⁸²Nb in the p1/2–g9/2 shell model with a surface delta force

⁸²Nb is modelled as three protons and three neutrons outside an inert ⁷⁶Sr core, in the finite basis of the orbits 1p1/2 and 0g9/2 at ε = 0 and 0.9 MeV. They interact only through the surface delta force −4πA δ(Ω₁₂), with all radial integrals set to 1 and A = 0.15 MeV for pairs of isospin 0 and 0.2 MeV for isospin 1. Bound the ground-state energy E, the lowest of 3,220 levels.

After allowing for any numerical error, bounds are rounded outwards (lower ones down, upper ones up). Gaps come from the printed numbers.

Diagonal elements of the interaction V, in MeV:
p1/2–p1/2, J = 0, 1: −0.20, −0.15
p1/2–g9/2, J = 4, 5: −0.30, −0.16 (T = 0) and 0, −0.18 (T = 1)
g9/2–g9/2, J = 0…9: −1.00, −0.39, −0.24, −0.17, −0.13, −0.14, −0.07, −0.15, −0.04, −0.27
Between J = 0 pairs in p1/2, g9/2, V ≈ [−0.20, −0.45; −0.45, −1.00].

Average over all determinants of protons (p1/2)² (g9/2)¹, neutrons (p1/2)² (g9/2)¹. Pair counts times means of the unrounded V, isospin 0 then 1, are 3·(−0.150) + 3·(−0.200) for p1/2–p1/2, 2·(−0.225) + 6·(−0.100) for p1/2–g9/2 and 0.55·(−0.205) + 0.45·(−0.111) for g9/2–g9/2. With Σε = 1.8, this centroid gives E ≤ −0.46.

H is the sum over 15 pairs of V + (ε₁ + ε₂)/5, whose lowest eigenvalues, with their (J, T), are at least −0.919 (0⁺, 1), −0.274 (1⁺, 0), −0.121 (4⁻, 0) and −0.002 (5⁻, 1). So E ≥ 15·(−0.919) ≥ −13.79. By Yang's bound one pair state holds at most 6·20/(2·24) = 5/2 pairs, so filling the multiplets gives E ≥ (15/2)·(−0.919) + (15/2)·(−0.274) ≥ −8.95.

Minimizing ⟨H⟩ over two-body density matrices that obey necessary conditions gives a lower bound. Coupled to good angular momentum, the matrix has 18 entries. D, Q and G require ⟨O†O⟩ ≥ 0 for O = aa, a†a† and a†a, and T1 and T2 require ⟨O†O + OO†⟩ ≥ 0 for a†a†a† and a†a†a, in blocks labelled by the rank, parity and isospin of O. Where a row's optimum clearly violates a block not yet imposed, one is named.
conditions | blocks, largest size | E ≥ | gap | violated eigenvalue | time
D | 14, 2 | −13.78 | 865% | G(1⁺, 0): −1.7 | 7 ms
DQ | 28, 2 | −13.78 | 865% | G(1⁺, 0): −1.7 | 10 ms
DG | 38, 2 | −2.63 | 57% | Q(1⁺, 0): −0.072 | 20 ms
DQG | 52, 2 | −2.57 | 53% | T2(3/2⁻, 1/2): −0.064 | 20 ms
+T1 | 93, 5 | −2.57 | 53% | T2(3/2⁻, 1/2): −0.064 | 50 ms
+T2 | 140, 16 | −2.26 | 30% | – | 0.1 s
From above, Hartree–Fock (70 ms) gives −0.61 and diagonalization in the better parity sector (1,656 states, 40 ms) gives −1.84. So −2.26 ≤ E ≤ −1.84 MeV, with the lower bound from the +T2 row, whose own certificate isn't printed. Gaps to that upper bound are shares of 1.38 MeV, the trial state's gain below the centroid.

In the trial state, the DQG certificate's squares make up its gap of 0.73 MeV (G 92%, Q 6%, D 2%). Of its 24 G blocks, these matter most. Listed, from unrounded values, are the lowest eigenvalue at the DQ optimum, the MeV lost if the block is dropped, its squares' value in the trial state, and the main transitions in its leading square.
block | eigenvalue | loss | value | transitions
(0⁺, 1) | 0.58 | 0.97 | 0.33 | 74% g9/2→g9/2, 26% p1/2→p1/2
(1⁺, 0) | −1.68 | 0.56 | 0.01 | 92% g9/2→g9/2, 8% p1/2→p1/2
(5⁻, 0) | −1.19 | 0.37 | 0.09 | 83% g9/2→p1/2, 17% p1/2→g9/2
(1⁺, 1) | −0.28 | 0.15 | 0.20 | 76% g9/2→g9/2, 24% p1/2→p1/2
(4⁻, 0) | −1.19 | 0.12 | 0.02 | 91% g9/2→p1/2, 9% p1/2→g9/2
(3⁺, 0) | −0.86 | 0.063 | 0.001 | 100% g9/2→g9/2
(5⁺, 0) | −0.86 | 0.061 | 0.004 | 100% g9/2→g9/2
(7⁺, 0) | −0.86 | 0.019 | 0.005 | 100% g9/2→g9/2

The orbits' occupations (uncertified), and the number of pairs in the fullest J = 0 isotriplet, with I the total spin:
optimum | p1/2 | g9/2 | pairs | ⟨I²⟩
DQ | 1.68 | 4.32 | 15.00 | −433.1
DQG | 2.97 | 3.03 | 3.04 | 0.0
+T1 | 2.97 | 3.03 | 3.04 | 0.0
+T2 | 3.26 | 2.74 | 2.90 | 0.7
Hartree–Fock | 4.00 | 2.00 | 3.00 | 48.3
diagonalization | 3.34 | 2.66 | 2.85 | 0

Neighbouring nuclei, with the same H, have these two lower bounds and upper bound:
nucleus | DQG | +T2, proton number fixed exactly | E ≤
⁸⁰Nb | −1.18 | −0.75 | −0.21
⁸¹Nb | −1.96 | −1.73 | −1.17
⁸²Nb | −2.57 | −2.21 | −1.84
⁸³Nb | −2.95 | −2.48 | −1.87
⁸⁴Nb | −3.26 | −2.72 | −2.02
For ⁸²Nb itself, fixing the proton number sharpens the result to E ≥ −2.21 MeV. Removing a neutron from ⁸²Nb changes E by 0.11 to 1.04 MeV. E(⁸¹Nb) + E(⁸³Nb) − 2E(⁸²Nb) is between −0.53 and 1.38, which leaves its sign open.